An exciton in a square quantum well in a magnetic field

An electron and a hole with m_h/m_e = 1 lie between hard walls at z = 0 and 0.125. With p their relative momentum in the plane and r their distance, H = ½(p + A)² − 0.25∂²/∂z_e² − 0.25∂²/∂z_h² − 1/r, and A = (−y, x), in effective atomic units. In the continuum, enclose E, the lowest level with L_z = 0 that is even about the midplane, measured from 32π² + 1.

Bounds are rounded outwards (lower ones down, upper ones up), with the costs Δ rounded down, and θ and the lowest K up. Percentages come from the printed bounds, and the one after “at most” is rounded up.

With ρ the distance in the plane, 1/r ≤ 1/ρ, and dropping the diamagnetic term gives the two-dimensional level n = 1/2, E ≥ −2 − 1, the last term being B(L_z − 1)/2.

Subband n is sin(nπz/0.125). The next six pairs of electron and hole subbands of even parity, (2, 2), (1, 3), (3, 1), (3, 3), (2, 4) and (4, 2), cost 3, 4, 4, 8, 9 and 9 times 32π² more than the lowest, or at least Δ = 947, 1263, 1263, 2526, 2842 and 2842. Hydrogen's ground state and the diamagnetic inequality give ⟨1/r⟩ ≤ √(2⟨K⟩) for the whole kinetic energy K. The ratio of that bound to K's excess over the threshold falls as K grows. So in the higher subbands it is greatest at their lowest K, about 1265, where it's √2530/947 ≤ θ = 0.054. So 0.946Δ is left after the attraction. Let V(ρ) be the elements of 1/r from the lowest subband, with V₁ the diagonal one. Keeping that subband alone, the planar well of depth V₁ bounds E from above. Completing a square with each higher subband's remaining cost gives the deeper well W = V₁ + ΣV²/(0.946Δ), which bounds it from below. The table shows three of the V. Its W sums five, unrounded, and charges the rest of the variance to the sixth Δ.
ρ | 1/ρ | V₁ | V to (2, 2) | V to (1, 3) | V to (3, 1) | variance of 1/r | W | 0.99/ρ − 0.02 + 0.5ρ²
0.005 | 200 | 64.1 | 26 | −13 | −13 | 2600 | 65.8 | 198
0.009 | 111 | 50.6 | 17 | −9.1 | −9.1 | 870 | 51.2 | 110
0.02 | 50.0 | 33.4 | 7.8 | −4.3 | −4.3 | 130 | 33.5 | 49.5
0.03 | 33.3 | 25.7 | 4.5 | −2.5 | −2.5 | 38 | 25.7 | 33.0
0.06 | 16.7 | 15.1 | 1.3 | −0.72 | −0.72 | 2.7 | 15.1 | 16.5
0.1 | 10.0 | 9.57 | 0.38 | −0.22 | −0.22 | 0.25 | 9.57 | 9.89
0.2 | 5.00 | 4.94 | 0.058 | −0.034 | −0.034 | 0.0058 | 4.94 | 4.95
0.4 | 2.50 | 2.49 | 0.0078 | −0.0045 | −0.0045 | 1.0e-4 | 2.49 | 2.54
0.7 | 1.43 | 1.43 | 0.0015 | −8.6e-4 | −8.6e-4 | 3.7e-6 | 1.43 | 1.64
1 | 1.00 | 0.999 | 5.1e-4 | −3.0e-4 | −3.0e-4 | 4.4e-7 | 0.999 | 1.47
The last column is proved to exceed W, so E ≥ −1 + 0.02 − 0.99²/(2·0.5²) ≥ −2.95. The mean squared separation along z is (1/64)·(1/6 − 1/π²) ≈ 0.001021, so far out V₁ ≈ 1/ρ − 5.11e-4/ρ³.

Fine staircases put V₁'s level between −2.52310 and −2.52067, so E ≤ −2.52067. All the V² add up to the variance of 1/r in the lowest subband, so W's sum can stop after a few terms, with the remainder charged to the next Δ:
terms | next Δ | lower | gap/binding | seconds
0 | 947 | −2.52621 | 0.22% | 0.4
1 | 1263 | −2.52565 | 0.20% | 0.4
2 | 1263 | −2.52565 | 0.20% | 0.4
3 | 2526 | −2.52500 | 0.17% | 0.4
5 | 2842 | −2.52494 | 0.17% | 0.5
So one subband misses at most 0.17% of the binding energy, which is taken at the upper bound. The staircases' own error is 57% of the last gap.

The one-subband state has ⟨ρ⟩ ≈ 0.493 and ⟨V₁⟩ ≈ 3.49, and ⟨V²⟩/Δ is 0.78/947 ≈ 8.2e-4 for (2, 2), 0.22/1263 ≈ 1.7e-4 for (1, 3), 0.22/1263 ≈ 1.7e-4 for (3, 1), 0.31/2526 ≈ 1.2e-4 for (3, 3) and 0.076/2842 ≈ 2.7e-5 for (2, 4) (uncertified).

Scaling the width, with each E measured from its own subband:
width | θ | lower | upper | gap/binding
0.0375 | 0.016 | −2.72094 | −2.71941 | 0.056%
0.075 | 0.032 | −2.62795 | −2.62537 | 0.098%
0.1 | 0.043 | −2.57400 | −2.57061 | 0.13%
0.125 | 0.054 | −2.52494 | −2.52067 | 0.17%
0.15 | 0.064 | −2.47993 | −2.47469 | 0.21%